How many s, p, d, f and g electrons does U¹³⁺ have?

The uranium ion U¹³⁺ has 79 electrons and a fixed nucleus, with H = Σᵢ(−½∇ᵢ² − 92/rᵢ) + W (continuum, nonrelativistic, atomic units), where W sums 1/rᵢⱼ over 3081 pairs. Let n count the electrons with orbital angular momentum l. Bound ⟨n⟩ in an exact ground state, of energy E.

Bounds are rounded outwards (lower ones down, upper ones up). The gap and percentages come from the printed numbers.

The Hartree–Fock determinant [Xe] 4f¹⁴ 5d¹⁰ 6s ²S gives E ≤ −25623. So for any number t, a lower bound L on H + tn gives, in the ground state, t⟨n⟩ ≥ L − E ≥ L + 25623. Smearing the 79 electrons to Gaussians of width s lowers their repulsion, and their difference from a screening charge (charges q shaped like exp(−r²/a²)) has a positive Coulomb energy. Dropping that square gives Onsager's inequality W ≥ Σᵢu(rᵢ) − D, with u(r) = maxₛ[Σq erf(r/√(a² + s²))/r − 1/(√(2π)s)] and D = ΣΣqq′/√(π(a² + a′²)). That leaves independent electrons, whose lowest levels we add up. At t = 0, (q, a) = (3.4, 0.022), (13.9, 0.079), (33.8, 0.24), (27.5, 0.63) gives D ≤ 9252.15 (the unrounded sum of self-energies near 210, 976, 1899, 479 and cross terms near 650, 538, 167, 2098, 679, 1556). At a few radii, with one term for each Gaussian and the smeared electron's self-energy last, adding the terms as rounded:

r | best s | u(r) | screened charge 92 − ru
0.01 | 0.012 | 145 + 195 + 159 + 49 − 33 = 515 | 86.9
0.03 | 0.017 | 99 + 186 + 158 + 49 − 23 = 469 | 77.9
0.1 | 0.036 | 34.0 + 124.6 + 148.7 + 48.8 − 11.1 = 345.0 | 57.5
0.3 | 0.084 | 11.3 + 46.3 + 101.9 + 45.4 − 4.7 = 200.2 | 31.9
1 | 0.31 | 3.40 + 13.90 + 33.79 + 26.29 − 1.29 = 76.09 | 15.9
3 | 1.2 | 1.13 + 4.63 + 11.26 + 9.15 − 0.33 = 25.84 | 14.5

Lower bounds on the filled levels of −½∇² − 92/r + u are 1s² −3731.87, 2s² −659.43, 2p⁶ −640.24, 3s² −174.29, 3p⁶ −164.47, 3d¹⁰ −145.59, 4s² −50.89, 4p⁶ −46.25, 4d¹⁰ −37.45, 4f¹⁴ −25.24, 5s² −17.48, 5p⁶ −15.61, 5d¹⁰ −12.25, 6s −8.26, so E ≥ −16781.86 − 9252.15 ≥ −26035. That gap, 412 or 1.6% of the upper bound's size, gets divided by t, so t can't be small, while a large t distorts the atom.

The term tn shifts every level of one l by t, so t > 0 bounds the count from below and t < 0 from above. Each time the screening is refitted and the levels are refilled. An l that the determinant leaves empty is only lowered. The table has the best t tried from a round series, and, if that gives information, a smaller and a larger one.

l | t | L | count
s | 100 | −25329 | ≥ 2.9
s | 200 | −24790 | ≥ 4.1
s | 500 | −23589 | ≥ 4.0
s | −20 | −26344 | ≤ 36.1
s | −50 | −27162 | ≤ 30.8
s | −100 | −29200 | ≤ 35.8
p | 70 | −24908 | ≥ 10.2
p | 150 | −23948 | ≥ 11.1
p | 300 | −22926 | ≥ 8.9
p | −20 | −26664 | ≤ 52.1
p | −50 | −27903 | ≤ 45.6
p | −100 | −30679 | ≤ 50.6
d | 70 | −24954 | ≥ 9.5
d | 150 | −24154 | ≥ 9.7
d | 300 | −23977 | ≥ 5.4
d | −20 | −26726 | ≤ 55.2
d | −50 | −28108 | ≤ 49.7
d | −100 | −30969 | ≤ 53.5
f | 5000 | −25676 | ≥ −0.1 (no information)
f | −20 | −26566 | ≤ 47.2
f | −50 | −27648 | ≤ 40.5
f | −100 | −30097 | ≤ 44.8
g | −15 | −26136 | ≤ 34.2
g | −30 | −26427 | ≤ 26.8
g | −70 | −27815 | ≤ 31.4

With the s levels raised by 200, (q, a) = (3.1, 0.021), (13, 0.075), (31.6, 0.23), (31, 0.64) gives D ≤ 8891.53 and, per electron, the lower bounds 1s² −3542.18, 2p⁶ −649.55, 2s² −468.41, 3p⁶ −171.37, 3d¹⁰ −152.96, 4p⁶ −50.06, 4d¹⁰ −41.36, 4f¹⁴ −29.37, 5p⁶ −16.78, 5d¹⁰ −13.28, 5f⁷ −8.94, so H + tn ≥ −15897.50 − 8891.53 ≥ −24790. Compared with t = 0, the filling has 7 more in 5f, with 2 fewer in 3s, 2 fewer in 4s, 2 fewer in 5s and 1 fewer in 6s. Hence the s count is ≥ (−24790 + 25623)/200 ≥ 4.1.

With the p levels lowered by 50, (q, a) = (4.4, 0.025), (17.9, 0.094), (31.3, 0.3), (23.5, 1.6) gives D ≤ 7429.00 and, per electron, the lower bounds 1s² −3761.99, 2p⁶ −721.75, 2s² −691.43, 3p⁶ −246.27, 3s² −206.05, 3d¹⁰ −177.74, 4p⁶ −121.94, 5p⁶ −82.05, 4s² −76.50, 6p⁶ −65.99, 4d¹⁰ −63.53, 7p⁶ −58.60, 8p⁶ −55.17, 9p⁶ −53.49, 10p³ −52.54, so H + tn ≥ −20473.82 − 7429.00 ≥ −27903. Compared with t = 0, the filling has 6 more in 6p, 6 more in 7p, 6 more in 8p, 6 more in 9p and 3 more in 10p, with 14 fewer in 4f, 2 fewer in 5s, 10 fewer in 5d and 1 fewer in 6s. Hence the p count is ≤ (−27903 + 25623)/(−50) ≤ 45.6.

With the d levels lowered by 50, (q, a) = (4.1, 0.024), (17.8, 0.091), (28.7, 0.29), (27.1, 1.2) gives D ≤ 7541.22 and, per electron, the lower bounds 1s² −3760.61, 2s² −690.27, 2p⁶ −670.64, 3d¹⁰ −226.85, 3s² −205.20, 3p⁶ −195.43, 4d¹⁰ −111.96, 5d¹⁰ −75.66, 4s² −74.88, 4p⁶ −70.34, 6d¹⁰ −61.75, 7d¹⁰ −56.23, 8d³ −53.96, so H + tn ≥ −20566.76 − 7541.22 ≥ −28108. Compared with t = 0, the filling has 10 more in 6d, 10 more in 7d and 3 more in 8d, with 14 fewer in 4f, 2 fewer in 5s, 6 fewer in 5p and 1 fewer in 6s. Hence the d count is ≤ (−28108 + 25623)/(−50) ≤ 49.7.

Taking the best rows, and that each count lies between 0 and 79:

l | determinant | certified
s | 2 + 2 + 2 + 2 + 2 + 1 | 4.1 to 30.8
p | 6 + 6 + 6 + 6 | 11.1 to 45.6
d | 10 + 10 + 10 | 9.7 to 49.7
f | 14 | 0.0 to 40.5
g | 0 | 0.0 to 26.8

The lower bounds account for 24.9 of the 79 electrons, or 32%. The table shows a positive mean count for s, p and d, and leaves that open for f and g.